How low can the lattice energy of rigid-ion Sc₂WO₆ be, over all crystal structures?

Ions are modelled as classical hard spheres with central point charges: Sc³⁺ of radius 0.75 Å, W⁶⁺ of radius 0.6 Å and O²⁻ of radius 1.4 Å. Two ions that don't overlap have the energy Z_i Z_j/r, with r in Å, so the unit is e²/(4πε₀ Å), about 14.4 eV. The radii only define a model, which needn't reproduce a real compound. Bound E₀, the infimum of the Ewald energy per formula unit over all periodic arrangements with the composition Sc₂WO₆, at any density and with any cell.

Bounds are rounded outwards (lower ones down, upper ones up), and the separate crystals' energies up. Gaps come from the printed bounds, as does the final percentage saved, which is rounded up.

Onsager spreads each charge over its ion's surface. By Newton's theorem no pair energy changes, and the total with the self-energies Z²/(2R) is a nonnegative field energy. So E₀ ≥ −(18/0.75 + 36/0.6 + 24/1.4)/2 ≈ −(24 + 60 + 17.1429)/2 ≥ −50.6. Shells of like sign may overlap, since that only lowers their repulsion. So the cations' shells can grow by δ if the anions' shrink by δ. The best δ solves 18/(0.75 + δ)² + 36/(0.6 + δ)² = 24/(1.4 − δ)², and δ = 0.58 gives E₀ ≥ −(18/1.33 + 36/1.18 + 24/0.82)/2 ≈ −(13.5338 + 30.5085 + 29.2683)/2 ≥ −36.66.

The contact distances are Sc–Sc 1.5, Sc–W 1.35, Sc–O 2.15, W–W 1.2, W–O 2, O–O 2.8, and the radius ratios are 0.54 and 0.43. Each structure type (or its antitype) below has its free parameters tuned within a range and is shrunk until ions touch. Only the nearest shells are listed.
type | O around Sc | O around W | touching, to 0.5% | volume (Å³) | E, at most
K₂PtCl₆ | 12 at 2.91, 12 at 4.99 | 6 at 2.00, 24 at 4.63 | W–O | 139 | −26.23
The first is Fm-3m with a = 8.230, Sc at (1/4, 1/4, 1/4), W at (0, 0, 0), O at (0.243, 0, 0). Separate crystals, Sc₂O₃ (corundum type, −11.62) + WO₃ (ReO₃ type, −17.90), give −29.52, which is lower.
The K₂PtCl₆ type lies 10.43 above the better smearing bound. No shells overlap in it, so all of that is field energy.

More generally, replace each pair energy by a smooth h_ij(r) that is no larger beyond contact. If the matrix of Fourier transforms ĥ_ij(k) is positive semidefinite, the sum of h over all pairs and self-pairs is a sum of squares over k, so E₀ ≥ −[2h_ScSc(0) + h_WW(0) + 6h_OO(0)]/2. A semidefinite program takes h_ij as a Gaussian-smoothed pair energy plus a polynomial in r² times a Gaussian, and interval arithmetic verifies it. Its dual is the relaxed optimum, a set of neighbour shells (uncertified, and counted only above 0.02 neighbours) that no crystal need have. Gaps are relative to the best lattice energy found.
method | O touching Sc | O touching W | h_ScSc(0), h_WW(0), h_OO(0) | lower bound | gap | seconds (per Gaussian width)
ionic radii | – | – | 12.000, 60.000, 2.857 | −50.6 | 71% | –
shifted radii | – | – | 6.767, 30.508, 4.878 | −36.66 | 24% | –
degree 3 | 5.12 | 10.5 | 5.081, 22.320, 5.149 | −31.69 | 7.4% | 0.1
degree 7 | 4.45 | 9.09 | 5.123, 22.427, 4.809 | −30.77 | 4.2% | 0.8
degree 15 | 4.4 | 8.99 | 5.124, 22.421, 4.789 | −30.71 | 4.0% | 1.4
degree 23 | 4.39 | 8.99 | 5.124, 22.422, 4.788 | −30.70 | 4.0% | 2.5
So −30.70 ≤ E₀ ≤ −29.52.

nearest shells | relaxed optimum | K₂PtCl₆ type
Sc around Sc | 8.25 at 3.87, 1.28 at 4.70 | 6 at 4.12, 12 at 5.82
W around Sc | 1.82 at 3.73, 1.69 at 6.59 | 4 at 3.56, 12 at 6.82
O around Sc | 4.39 at 2.15, 11.6 at 3.95 | 12 at 2.91, 12 at 4.99
W around W | 10 at 3.58, 2.14 at 4.35 | 12 at 5.82, 6 at 8.23
O around W | 8.99 at 2.00, 26.4 at 3.80 | 6 at 2.00, 24 at 4.63
O around O | 12.2 at 2.80, 11.8 at 4.20 | 4 at 2.83, 4 at 2.99
Without the hard cores between like charges, the bound falls to −32.85, and the optimum has O–O pairs at 2.18.

So forming Sc₂WO₆ from the separate crystals above can save at most 4.0% of their lattice energy.